Random springs in a harmonic tetragonal lattice: the zero-point energy

Atoms of mass 1 on the infinite tetragonal lattice (square layers directly above one another) have one displacement x each. A site has 4 in-plane bonds and 2 interlayer bonds. A bond costs ½K(x_i − x_j)², with K = 10 (in-plane) and 1 (interlayer). Independently, with probability 3/4, each bond has its stiffness multiplied by 9.
Bound the quantum ground-state energy per atom, e, with ħ = 1.

Bounds and ranges, including those in percent, are rounded outwards (lower ends down, upper ends up). Gaps and other percentages come from the printed bounds.

Let ξ = 1 or 9 be the factor on a bond's stiffness, so that ξ_k = ⟨ξᵏ⟩ = 7, 61, 547, 4921. With D the force-constant matrix in mass-weighted coordinates, e = ½ tr √D per atom. This is 3.1221 to 3.1224 if every ξ = 1, and 9.3663 to 9.3670 if every ξ = 9. It is jointly concave in the ξ's and, as a trace norm, jointly convex in their square roots. By Jensen's inequality, the uniform crystal with ξ = 7 gives e ≤ 8.261, and that with ξ = 25/4 = ⟨√ξ⟩² gives e ≥ 7.805. The latter is also the energy of two pure domains, up to rounding.

At most μ₀ = 1 mode per atom can have ω > 0. The moments μ_k = tr Dᵏ per atom are sums over closed walks on the springs. Staying on one has the weight K(1/m_i + 1/m_j), and stepping to another at the same atom ±K/m. Using one bond j times brings a factor ξ_j:
μ₁ = 42ξ₁ = 294
μ₂ = 804ξ₂ + 1362ξ₁² = 115782
μ₃ = 16008ξ₃ + 77292ξ₁ξ₂ + 31440ξ₁³ = 52543980
μ₄ = 320016ξ₄ + 2049312ξ₁ξ₃ + 1094418ξ₂² + 3739524ξ₁²ξ₂ + 528000ξ₁⁴ = 25939108998

Now 2e sums ω over the modes, and μ_k sums ω²ᵏ. By Hölder's inequality, e ≤ ½√(μ₀μ₁) ≤ 8.5733 and e ≥ ½√(μ₁³/μ₂) ≥ 7.4074. Polynomials that are nonnegative for ω ≥ 0 and have no odd power beyond ω, summed over the modes, do better:
(ω − 12)²(ω − 22)²(ω² + 68ω + 1420) = ω⁶ − 1520ω⁴ + 1240240ω² − 20752512ω + 98968320 ≥ 0, so 41505024e ≤ 98968320μ₀ + 1240240μ₁ − 1520μ₂ + μ₃, or e ≤ 8.1955.
ω(ω − 15)²(ω − 23)²(1789ω³ + 135964ω² + 3698701ω + 37861680) = 1789ω⁸ − 2816837ω⁶ + 1663499899ω⁴ − 552495363075ω² + 4506486462000ω ≥ 0, so 9012972924000e ≥ 552495363075μ₁ − 1663499899μ₂ + 2816837μ₃ − 1789μ₄, or e ≥ 7.9255.

Such polynomials with n double roots need the moments up to μ_2n, and the best roots are Gauss nodes. The moments are exact, from an expansion in the fluctuations of ξ with the listed number of terms.
n | μ_2n/μ_(2n−1) | terms | e ≥ | e ≤ | gap/upper bound | seconds from n − 1 to n
2 | 494 | 262 | 7.9256 | 8.1955 | 3.3% | 0.004
3 | 544 | 3290 | 8.0518 | 8.1452 | 1.1% | 0.01
4 | 573 | 39965 | 8.0928 | 8.1333 | 0.50% | 0.2
5 | 593 | 477243 | 8.1091 | 8.1291 | 0.25% | 4
In all, 8.1091 ≤ e ≤ 8.1291.

The random mixture lies 3.8% to 4.2% above two pure domains. At other probabilities, with n = 4:
probability | μ₁ | μ₂ | e ≥ | e ≤ | excess over domains
0.1 | 75.6 | 11648.88 | 3.854 | 3.935 | 2.8% to 5.1%
0.25 | 126 | 29142 | 4.974 | 5.055 | 6.2% to 8.0%
0.5 | 210 | 67014 | 6.647 | 6.710 | 6.4% to 7.5%
0.9 | 344.4 | 150272.88 | 8.863 | 8.896 | 1.3% to 1.8%